Barta's bound for the Heisenberg model on a 14-site fragment of the honeycomb lattice

For 14 spins 1/2, H = Σ Sᵢ·Sⱼ over 15 bonds: 1–2, 1–5, 2–6, 3–4, 3–7, 5–8, 6–7, 6–9, 7–10, 8–9, 8–12, 9–13, 10–14, 11–12, 13–14. Bound the lowest energy E with total Sᶻ = 0, and the step from E to the lowest energy with Sᶻ = 1.

Bounds are rounded outwards (lower ones down, upper ones up) unless marked “about”. Errors and the step's range come from the printed bounds.

Rotating the sublattice {1,3,6,8,10,11,13} by π about z (Marshall) makes every exchange element −1/2, so E ≥ min Hψ/ψ for any ψ > 0 on the 3432 configurations with 7 spins down. By Lieb–Mattis the ground state has spin (7 − 7)/2 = 0, so E is its energy. If a counts antiparallel bonds, ψ = 1 has Hψ/ψ = 3.75 − a. As a is at most 15 and averages 15×2×7×7/(14×13) = 105/13, −11.25 ≤ E ≤ −4.326.

Take ψ = tᵃ with t = 1.36. Exchanging an antiparallel bond's spins adds −½t^(the change in a) to the diagonal energy. The worst configuration at each a:
a | configurations | down spins of the worst | Hψ/ψ
15 | 2 | {1,3,6,8,10,11,13} | −3.75 − ½(2t⁻¹ + 4t⁻² + 6t⁻³ + 3t⁻⁴) ≥ −7.198
14 | 4 | {1,4,6,8,10,11,13} | −3.25 − ½(t + 2t⁻¹ + 5t⁻² + 4t⁻³ + 2t⁻⁴) ≥ −7.105
13 | 20 | {2,3,5,6,10,12,13} | −2.75 − ½(2 + 5t⁻¹ + 4t⁻² + 2t⁻³) ≥ −7.068
12 | 88 | {2,3,5,9,10,11,13} | −2.25 − ½(t + 3 + 5t⁻¹ + 3t⁻²) ≥ −7.080
11 | 222 | {1,3,8,9,10,11,13} | −1.75 − ½(t⁴ + 2 + 6t⁻¹ + 2t⁻²) ≥ −7.208
10 | 444 | {1,4,6,9,10,11,13} | −1.25 − ½(t⁴ + 2t + 3 + 2t⁻¹ + 2t⁻²) ≥ −7.097
9 | 656 | {1,4,6,7,9,11,13} | −0.75 − ½(t⁴ + t² + 3t + 1 + 2t⁻¹ + t⁻²) ≥ −6.931
8 | 652 | {1,3,6,7,9,11,13} | −0.25 − ½(t⁴ + t³ + t² + 3t + 1 + t⁻²) ≥ −6.954
7 | 622 | {4…10} | 0.25 − ½(3t³ + 2t² + t + t⁻¹) ≥ −6.421
6 | 448 | {1,3,5,7,8,10,12} | 0.75 − ½(2t⁴ + 2t² + 2t) ≥ −5.881
5 | 196 | {1,2,6,7,10,11,12} | 1.25 − ½(t⁴ + 2t³ + 2t²) ≥ −4.826
4 | 60 | {2,3,4,6,7,11,12} | 1.75 − ½(t⁴ + 2t³ + t²) ≥ −3.401
3 | 18 | {1…7} | 2.25 − ½(t⁴ + 2t³) ≥ −1.976
So E ≥ −7.208. Raising t worsens the row a = 11, and lowering it a = 15. Numerically, those values of a hold 20% and 9.9% of the true state's weight.

For comparison, H is the sum of the stars of 1, 2 and 3 bonds around {1,3,6,8,10,11,13}, with the minima −(1 + 2)/4, −(2 + 2)/4 and −(3 + 2)/4, so E ≥ −0.75 − 4×1 − 2×1.25 = −7.25.

The eigenvector certifies −6.50046 ≤ E ≤ −6.50045. Barta's and Rayleigh's bounds, each optimized, with parameters counted after symmetry and errors relative to that upper end:
  tᵃ (1 parameter): −7.205 (11%) and −6.116 (5.9%)
  a factor per bond (8 parameters): −6.982 (7.4%) and −6.343 (2.4%)
  + pairs at distance 2 (18 parameters, 0.3 s): −6.864 (5.6%) and −6.423 (1.2%)
  + all pairs (42 parameters, 0.6 s): −6.668 (2.6%) and −6.488 (0.19%)
Rayleigh's best t is about 1.637, and at its unrounded value Barta's bound is about −10.8.

With 6 spins down, such functions give [−6.338, −6.077]. So by them alone the singlet–triplet gap lies between −6.338 + 6.488 = 0.15 and −6.077 + 6.668 = 0.591. That sector's eigenvector certifies [−6.09570, −6.09569], and the two eigenvectors narrow the difference to [0.40475, 0.40477].